Magnetization curves of an Ising model on the Shastry–Sutherland lattice, with J₁, J₂, J₃, J₄ and J₅

The infinite Shastry–Sutherland lattice has sites (1,−2), (−2,−1), (2,1), (−1,2), repeated with periods (6,0) and (0,6), with metric R² = x² + y². Each site has a spin σ = ±1, and H = Σ J σᵢσⱼ, counting each pair once, with couplings labelled by symmetry class.

class | R² | example | pairs per site
1 | 8 | (4,−1) to (2,1) | 1/2
2 | 10 | (2,1) to (−1,2) | 2
3 | 20 | (−2,−1) to (2,1) | 1
4 | 32 | (1,−2) to (5,2) | 1/2
5 | 34 | (1,−2) to (−4,1) | 2

Bound the least energy per site E₀ at each magnetization M from 0 to 1, for (J₁, J₂, J₃, J₄, J₅) = (4, 4, 1, 1, −1), (4, 1, −1, −1, −1), (6, 2, −1, 1, 1), (8, 8, 1, 3, 3), (3, 3, 1, −3, −2), (10, 9, 4, −5, 2), (−4, 2, 2, 1, 1) and (4, 1, 2, 1, 4).

With spatial averages M = ⟨σ⟩ and C = ⟨σᵢσⱼ⟩, the energy per site is E = (1/2)J₁C₁ + 2J₂C₂ + J₃C₃ + (1/2)J₄C₄ + 2J₅C₅. An inequality that holds in every state of a small cluster can be averaged over all the cluster's symmetry images. That makes it a linear constraint on these moments in any configuration, periodic or not. Below, a, b, c, … are the values on a cluster's sites, in order, and brackets give the classes of their pairs. Coexisting domains of two structures attain the chord between their points (M, E). Kanamori's method proves a chord to be E₀ by writing E minus the chord as a sum of nonnegative terms.

For (4, 4, 1, 1, −1), E = 2C₁ + 8C₂ + C₃ + (1/2)C₄ − 2C₅. A search of periodic cells suggests these structures, with moments (M, C₁, C₂, C₃, C₄, C₅):
I: σ = −1 only where y ≡ 1, 5, 8, 10 mod 12 (8-site cell); (0, 0, −1/2, 0, 0, 1/2); E = −5
II: σ = −1 only where y ≡ 1, 5 mod 9 (12-site cell); (1/3, −1/3, −1/3, 1/3, 1, 1/3); E = −19/6
III: σ = −1 only where y ≡ 4, 11 mod 12 (8-site cell); (1/2, 0, 0, 0, 0, 1/2); E = −1
IV: σ = +1 everywhere; (1, 1, 1, 1, 1, 1); E = 19/2

On the triangle a (−2,−1), b (2,1), c (1,4) [bc in class 2; ab in 3; ac in 5], ⟨(b+c−a)²⟩ = 3 + 2C₂ − 2C₃ − 2C₅ ≥ 1, as the sum is odd, so L₁ = 1 + C₂ − C₃ − C₅ ≥ 0.
On the triangle a (4,−1), b (−1,2), c (1,4) [bc in 1; ab, ac in 5], (b+c−a)² ≥ 1 gives L₂ = 1 + C₁ − 2C₅ ≥ 0.
On (2,1), (−1,2), (1,4) [bc in 1; ab, ac in 2], (a+b+c)² ≥ 1 gives L₃ = 1 + C₁ + 2C₂ ≥ 0.
On the square a (1,−2), b (−2,−1), c (2,1), d (−1,2) [ab, ac, bd, cd in 2; ad, bc in 3], ⟨(a+b+c+d−1)²⟩ = 5 − 8M + 8C₂ + 4C₃ ≥ 1, so L₄ = 1 − 2M + 2C₂ + C₃ ≥ 0.
On the rhombus a (1,−2), b (4,−1), c (2,1), d (5,2) [bc in 1; ab, ac, bd, cd in 2; ad in 4], ⟨(a+b+c+d−1)²⟩ = 5 − 8M + 2C₁ + 8C₂ + 2C₄ ≥ 1, so L₅ = 2 − 4M + C₁ + 4C₂ + C₄ ≥ 0.
Chord I–II is exact, as E − ((11/2)M − 5) = (3/4)L₁ + (5/8)L₂ + (7/8)L₃ + (7/4)L₄ + (1/2)L₅ ≥ 0.
On (2,1), (−1,2) [in class 2], L₆ = ⟨(1−a)(1−b)⟩ = 1 − 2M + C₂ ≥ 0.
On (4,−1), (2,1) [in class 1], L₇ = ⟨(1−a)(1−b)⟩ = 1 − 2M + C₁ ≥ 0.
Chord II–III is exact, as E − (13M − 15/2) = L₂ + L₄ + (1/2)L₅ + 4L₆ + (1/2)L₇ ≥ 0.
On (1,−2), (5,2) [in class 4], L₈ = ⟨(1−a)(1−b)⟩ = 1 − 2M + C₄ ≥ 0.
On (−2,−1), (2,1) [in class 3], L₉ = ⟨(1−a)(1−b)⟩ = 1 − 2M + C₃ ≥ 0.
Chord III–IV is exact, as E − (21M − 23/2) = L₂ + 8L₆ + L₇ + (1/2)L₈ + L₉ ≥ 0.

So in a field, with energy E − hM, M = 0 for 0 < h < 11/2, M = 1/3 for 11/2 < h < 13, M = 1/2 for 13 < h < 21 and M = 1 for h > 21. A linear program at fixed M also bounds E₀, starting from the range that the one-site moment leaves each term alone (Fréchet's inequalities). The table gives its bound at the M of I, II and III as larger clusters are admitted, and the worst gap there, relative to the 5 by which I beats a random arrangement with the same M, which has E = 0.

M | 0 | 1/3 | 1/2 | gap
each term alone (Fréchet) | −27/2 | −35/6 | −2 | 170%
plus L on ≤ 3 sites | −19/2 | −9/2 | −1 | 90%
plus L on ≤ 4 sites | −5 | −19/6 | −1 | 0

For (4, 1, −1, −1, −1), E = 2C₁ + 2C₂ − C₃ − (1/2)C₄ − 2C₅. The candidates are:
V: σ = +1 only where y ≡ 1, 5 mod 9 (12-site cell); (−1/3, −1/3, −1/3, 1/3, 1, 1/3); E = −17/6
II: M = 1/3, E = −17/6
IV: M = 1, E = 1/2

On a (−1,2), b (1,−2), c (5,2), d (1,4) [da in 1; ab, cd in 3; bc in 4], one of a = b, b = c, c = d, d ≠ a must fail. Their failure rates obey 2(1 − C₃)/2 + (1 − C₄)/2 + (1 + C₁)/2 ≥ 1, or L₁₀ = 2 + C₁ − 2C₃ − C₄ ≥ 0.
Chord V–II is exact, as E + 17/6 = (1/3)L₁ + (5/6)L₂ + (5/6)L₃ + (1/3)L₁₀ + (1/6)(1 − C₄) ≥ 0.
Chord II–IV is exact, as E − (5M − 9/2) = L₁ + (1/2)L₂ + L₆ + (3/2)L₇ + (1/2)(1 − C₄) ≥ 0.
So M = 1/3 for 0 < h < 5 and M = 1 for h > 5. At M = 1/3 the linear program's bound, with Fréchet's inequalities always kept, drops from −17/6 to −59/18 without L₂. No other single L matters there.

For (6, 2, −1, 1, 1), E = 3C₁ + 4C₂ − C₃ + (1/2)C₄ + 2C₅. The candidates are:
VI: σ = −1 only where 3x + y ≡ 1, 11 mod 12 (8-site cell); (0, −1, 0, 1, −1, 0); E = −9/2
VII: σ = −1 only where x + y ≡ 1, 11 mod 12 (8-site cell); (1/2, 0, 0, 1, 0, 0); E = −1
IV: M = 1, E = 17/2

On a (4,−1), b (2,1), c (−1,2), d (1,4) [ab, cd in 1; bc, bd in 2; ac, ad in 5], ⟨(a+b+c+d−1)²⟩ = 5 − 8M + 4C₁ + 4C₂ + 4C₅ ≥ 1, so L₁₁ = 1 − 2M + C₁ + C₂ + C₅ ≥ 0.
Chord VI–VII is exact, as E − (7M − 9/2) = (1/2)L₅ + (1/2)L₇ + 2L₁₁ + (1 − C₃) ≥ 0.
On (1,−2), (−4,1) [in class 5], L₁₂ = ⟨(1−a)(1−b)⟩ = 1 − 2M + C₅ ≥ 0.
Chord VII–IV is exact, as E − (19M − 21/2) = L₁ + 3L₆ + 3L₇ + (1/2)L₈ + 3L₁₂ ≥ 0.
So M = 0 for 0 < h < 7, M = 1/2 for 7 < h < 19 and M = 1 for h > 19. At M = 0 the linear program's bound drops from −9/2 to −13/2 without L₁₁. No other single L matters there.

For (8, 8, 1, 3, 3), E = 4C₁ + 16C₂ + C₃ + (3/2)C₄ + 6C₅. The candidates are:
VIII: σ = −1 only where x ≡ 1 mod 2 (4-site cell); (0, 1, −1, 1, 1, −1); E = −31/2
IX: σ = −1 only where x − y ≡ 2 mod 3 (4-site cell); (1/2, 0, 0, 0, 0, 0); E = 0
IV: M = 1, E = 57/2

Chord VIII–IX is exact, as E − (31M − 31/2) = L₄ + (3/2)L₅ + (11/2)L₆ + (5/2)L₁₁ + (7/2)L₁₂ ≥ 0.
Chord IX–IV is exact, as E − (57M − 57/2) = 16L₆ + 4L₇ + (3/2)L₈ + L₉ + 6L₁₂ ≥ 0.
So M = 0 for 0 < h < 31, M = 1/2 for 31 < h < 57 and M = 1 for h > 57. At M = 0 the linear program's bound drops from −31/2 to −35/2 without L₄ and −37/2 without L₅. No other single L matters there.

For (3, 3, 1, −3, −2), E = (3/2)C₁ + 6C₂ + C₃ − (3/2)C₄ − 4C₅. The candidates are:
X: σ = −1 only where x − y ≡ 1, 3 mod 8 (16-site cell); (0, 0, −1/2, 0, 1, 1/2); E = −13/2
II: M = 1/3, E = −5
XI: σ = −1 only at (4,−7), (−1,−4), (7,−2), (2,1), (−7,2), (−2,5), (8,7), (−5,10), with periods (18,0), (0,18) (36-site cell); (5/9, 1/9, 1/9, 1/9, 1, 5/9); E = −25/9
IV: M = 1, E = 3

Chord X–II is exact, as E − ((9/2)M − 13/2) = (5/4)L₁ + (11/8)L₂ + (1/8)L₃ + (9/4)L₄ + (3/2)(1 − C₄) ≥ 0.
On the sites of L₁₁, ⟨(b+c+d−a−1)²⟩ = 5 − 4M + 4C₂ − 4C₅ ≥ 1, so L₁₃ = 1 − M + C₂ − C₅ ≥ 0.
On a (2,−5), b (1,−2), c (4,−1), d (2,1), e (−1,2), f (5,2) [cd in 1; ab, bc, bd, cf, de, df in 2; ac, be in 3; bf in 4; ce in 5; ad, ef in a further class 6, with R² = 36; ae, af in a further class 7, with R² = 58], ⟨(a+2b+c+d+e−f−2)²⟩ = 13 − 20M + 2C₁ + 10C₂ + 6C₃ − 4C₄ + 2C₅ ≥ 1, so L₁₄ = 6 − 10M + C₁ + 5C₂ + 3C₃ − 2C₄ + C₅ ≥ 0.
Chord II–XI is exact, as E − (10M − 25/3) = (7/6)L₂ + (7/3)L₆ + 2L₁₃ + (1/3)L₁₄ + (5/6)(1 − C₄) ≥ 0.
Chord XI–IV is exact, as E − (13M − 10) = (3/2)L₂ + 5L₆ + L₉ + L₁₃ + (3/2)(1 − C₄) ≥ 0.
So M = 0 for 0 < h < 9/2, M = 1/3 for 9/2 < h < 10, M = 5/9 for 10 < h < 13 and M = 1 for h > 13. At M = 0 the linear program's bound drops from −13/2 to −8 without L₂, −33/5 without L₃ and −43/6 without L₄. No other single L matters there.

For (10, 9, 4, −5, 2), E = 5C₁ + 18C₂ + 4C₃ − (5/2)C₄ + 4C₅. The candidates are:
VIII: M = 0, E = −31/2
II: M = 1/3, E = −15/2
XII: σ = −1 only where y ≡ 0 mod 4 (8-site cell); (1/2, 0, 0, 1/2, 1, 0); E = −1/2
XIII: σ = −1 only where x − y ≡ 1, 2 mod 9 (12-site cell); (2/3, 1/3, 1/3, 1/3, 1, 1/3); E = 47/6
IV: M = 1, E = 57/2

Chord VIII–II is exact, as E − (24M − 31/2) = 6L₄ + 2L₆ + L₁₀ + 4L₁₁ + (3/2)(1 − C₄) ≥ 0.
On (1,−2), (−1,2), (5,2) [ab in 3; ac in 4; bc in 6], (a+b−c)² ≥ 1 gives 1 + C₃ − C₄ − C₆ ≥ 0. On a (1,−2), b (4,−1), c (2,1), d (−1,2), e (1,4) [bc, de in 1; ab, ac, cd, ce in 2; ad in 3; bd, be in 5; ae in 6], ⟨(a+b+c+d+e−2)²⟩ = 9 − 20M + 4C₁ + 8C₂ + 2C₃ + 4C₅ + 2C₆ ≥ 1, so 4 − 10M + 2C₁ + 4C₂ + C₃ + 2C₅ + C₆ ≥ 0. Adding these two cancels C₆ and leaves L₁₅ = 5 − 10M + 2C₁ + 4C₂ + 2C₃ − C₄ + 2C₅ ≥ 0.
Chord II–XII is exact, as E − (42M − 43/2) = 10L₆ + L₇ + 2L₁₅ + (1/2)(1 − C₄) ≥ 0.
On a (1,−2), b (−2,−1), c (4,−1), d (2,1), e (−1,2), f (5,2), g (1,4), add these lines, whose means follow the arrows:
  −3(a + b + c + d + e + g) → −18M
  cd + eg → 2C₁
  ab + ac + ad + be + de + dg → 6C₂
  2ae + bd + fg → 4C₃
  −2af → −2C₄
  bg + ce + cg → 3C₅
  bc − ef → 0, in class 6
Over 2⁷ states the least sum is −9, so L₁₆ = 9 − 18M + 2C₁ + 6C₂ + 4C₃ − 2C₄ + 3C₅ ≥ 0.
Chord XII–XIII is exact, as E − (50M − 51/2) = 12L₆ + 3L₇ + L₁₂ + L₁₆ + (1/2)(1 − C₄) ≥ 0.
Chord XIII–IV is exact, as E − (62M − 67/2) = 18L₆ + 5L₇ + 4L₉ + 4L₁₂ + (5/2)(1 − C₄) ≥ 0.
So M = 0 for 0 < h < 24, M = 1/3 for 24 < h < 42, M = 1/2 for 42 < h < 50, M = 2/3 for 50 < h < 62 and M = 1 for h > 62. At M = 0 the linear program's bound drops from −31/2 to −109/6 without L₄. No other single L matters there.

For (−4, 2, 2, 1, 1), E = −2C₁ + 4C₂ + 2C₃ + (1/2)C₄ + 2C₅. The candidates are:
VIII: M = 0, E = −11/2
XIV: σ = −1 only where y ≡ 1, 8 mod 9 (12-site cell); (1/3, 1, −1/3, 1/3, −1/3, −1/3); E = −7/2
XV: σ = −1 only where x − y ≡ 1, 5, 15 mod 24 (16-site cell); (1/2, 1, 0, 0, 1/2, 0); E = −7/4
XVI: σ = −1 only at (−7,−4), (−5,−2), (4,−1), (2,1), (10,5), (8,7), (−1,8), (1,10), with periods (18,0), (0,18) (36-site cell); (5/9, 1, 1/9, 1/9, 1/9, 1/9); E = −19/18
IV: M = 1, E = 13/2

On (4,−1), (2,1), (−1,2) [ab in 1; bc in 2; ac in 5], (a−b+c)² ≥ 1 gives L₁₇ = 1 − C₁ − C₂ + C₅ ≥ 0.
Chord VIII–XIV is exact, as E − (6M − 11/2) = 2L₄ + (1/2)L₅ + 2L₁₇ + (1/2)(1 − C₁) ≥ 0.
On a (2,−5), b (1,−2), c (−2,−1), d (2,1), e (−1,2), f (5,2), g (1,4), add:
  −a − 3f − 4(b + c + d + g) → −20M
  −2eg → −2C₁
  2(bc + bd + df + dg) + ab → 9C₂
  2(be + cd + fg) → 6C₃
  ac + bf → 2C₄
  2cg → 2C₅
  cf − af → 0, in class 7
Over 2⁷ states the least sum is −11, so L₁₈ = 11 − 20M − 2C₁ + 9C₂ + 6C₃ + 2C₄ + 2C₅ ≥ 0.
Chord XIV–XV is exact, as E − ((21/2)M − 7) = (1/2)L₄ + (3/4)L₆ + (3/2)L₁₂ + (1/4)L₁₈ + (3/2)(1 − C₁) ≥ 0.
Chord XV–XVI is exact, as E − ((25/2)M − 8) = (7/4)L₆ + (1/2)L₉ + (3/2)L₁₂ + (1/4)L₁₈ + (3/2)(1 − C₁) ≥ 0.
Chord XVI–IV is exact, as E − (17M − 21/2) = 4L₆ + (1/2)L₈ + 2L₉ + 2L₁₂ + 2(1 − C₁) ≥ 0.
So M = 0 for 0 < h < 6, M = 1/3 for 6 < h < 21/2, M = 1/2 for 21/2 < h < 25/2, M = 5/9 for 25/2 < h < 17 and M = 1 for h > 17. At M = 0 the linear program's bound drops from −11/2 to −363/50 without L₄, −13/2 without L₅ and −13/2 without L₁₇. No other single L matters there.

For (4, 1, 2, 1, 4), E = 2C₁ + 2C₂ + 2C₃ + (1/2)C₄ + 8C₅. The candidates are:
XVII: σ = −1 only where y ≡ 1, 2, 4 mod 9 (12-site cell); (0, 1/3, 0, −1/3, −1, −2/3); E = −35/6
XVIII: σ = −1 only where y ≡ 1, 2, 8, 10 mod 15 (20-site cell); (1/5, 1/5, −1/5, −1/5, −3/5, −3/5); E = −11/2
XIX: σ = −1 only where y ≡ 1, 2 mod 9 (12-site cell); (1/3, −1/3, 1/3, −1/3, −1/3, −1/3); E = −7/2
IX: M = 1/2, E = 0
IV: M = 1, E = 29/2

On the sites of L₁, (a+b+c)² ≥ 1 gives L₁₉ = 1 + C₂ + C₃ + C₅ ≥ 0.
On (1,−2), (2,1), (5,2) [ab, bc in 2; ac in 4], (a+b+c)² ≥ 1 gives L₂₀ = 1 + 2C₂ + C₄ ≥ 0.
On the sites of L₂, (a+b+c)² ≥ 1 gives L₂₁ = 1 + C₁ + 2C₅ ≥ 0.
On (−1,−4), (2,1), (1,4) [bc in 2; ab in 5; ac in a further class 8, with R² = 68], (a+b−c)² ≥ 1 gives 1 − C₂ + C₅ − C₈ ≥ 0. On the square a (−1,−4), b (4,−1), c (−4,1), d (1,4) [ab, ac, bd, cd in 5; ad, bc in 8], ⟨(a+b+c+d−1)²⟩ = 5 − 8M + 8C₅ + 4C₈ ≥ 1, so 1 − 2M + 2C₅ + C₈ ≥ 0. Adding these two cancels C₈ and leaves L₂₂ = 2 − 2M − C₂ + 3C₅ ≥ 0.
Chord XVII–XVIII is exact, as E − ((5/3)M − 35/6) = (1/6)L₈ + 2L₁₉ + (1/3)L₂₀ + 2L₂₁ + (2/3)L₂₂ ≥ 0.
On a (2,−5), b (5,−4), c (7,−2), d (−2,−1), e (4,−1), f (2,1), g (8,1), k (−1,2), l (1,4), m (4,5), add:
  −(b + c + k + l) − 2(a + d + e + f + g + m) → −16M
  ae + df + eg + fm → 4C₃
  ad + gm → 2C₄
  ac + bf + bg + cf + dl + ek + el + km → 8C₅
  ag + dm − (bk + cl) → 0, in a further class 9, with R² = 72
Over 2¹⁰ states the least sum is −10, so L₂₃ = 5 − 8M + 2C₃ + C₄ + 4C₅ ≥ 0.
On a (−1,−4), b (1,−2), c (4,−1), d (−4,1), e (2,1), f (−1,2), g (5,2), k (1,4), l (7,4), m (−2,5), o (2,7), add:
  −m − 2(a + b + d + e + f + g + k + l + o) − 3c → −22M
  ab + ce + fk + gl → 4C₁
  be + eg + fm + km → 4C₂
  dm + mo → 2C₃
  bg − em → 0, in class 4
  ac + ad + ae + bd + cf + ck + cl + dk + el + fo + go + lo → 12C₅
Over 2¹¹ states the least sum is −12, so L₂₄ = 6 − 11M + 2C₁ + 2C₂ + C₃ + 6C₅ ≥ 0.
Chord XVIII–XIX is exact, as E − (15M − 17/2) = (1/2)L₂₃ + L₂₄ ≥ 0.
Chord XIX–IX is exact, as E − (21M − 21/2) = (1/2)L₈ + 2L₉ + 2L₁₁ + 6L₁₂ ≥ 0.
Chord IX–IV is exact, as E − (29M − 29/2) = 2L₆ + 2L₇ + (1/2)L₈ + 2L₉ + 8L₁₂ ≥ 0.
So M = 0 for 0 < h < 5/3, M = 1/5 for 5/3 < h < 15, M = 1/3 for 15 < h < 21, M = 1/2 for 21 < h < 29 and M = 1 for h > 29.

The searches whose results were kept took 1 s.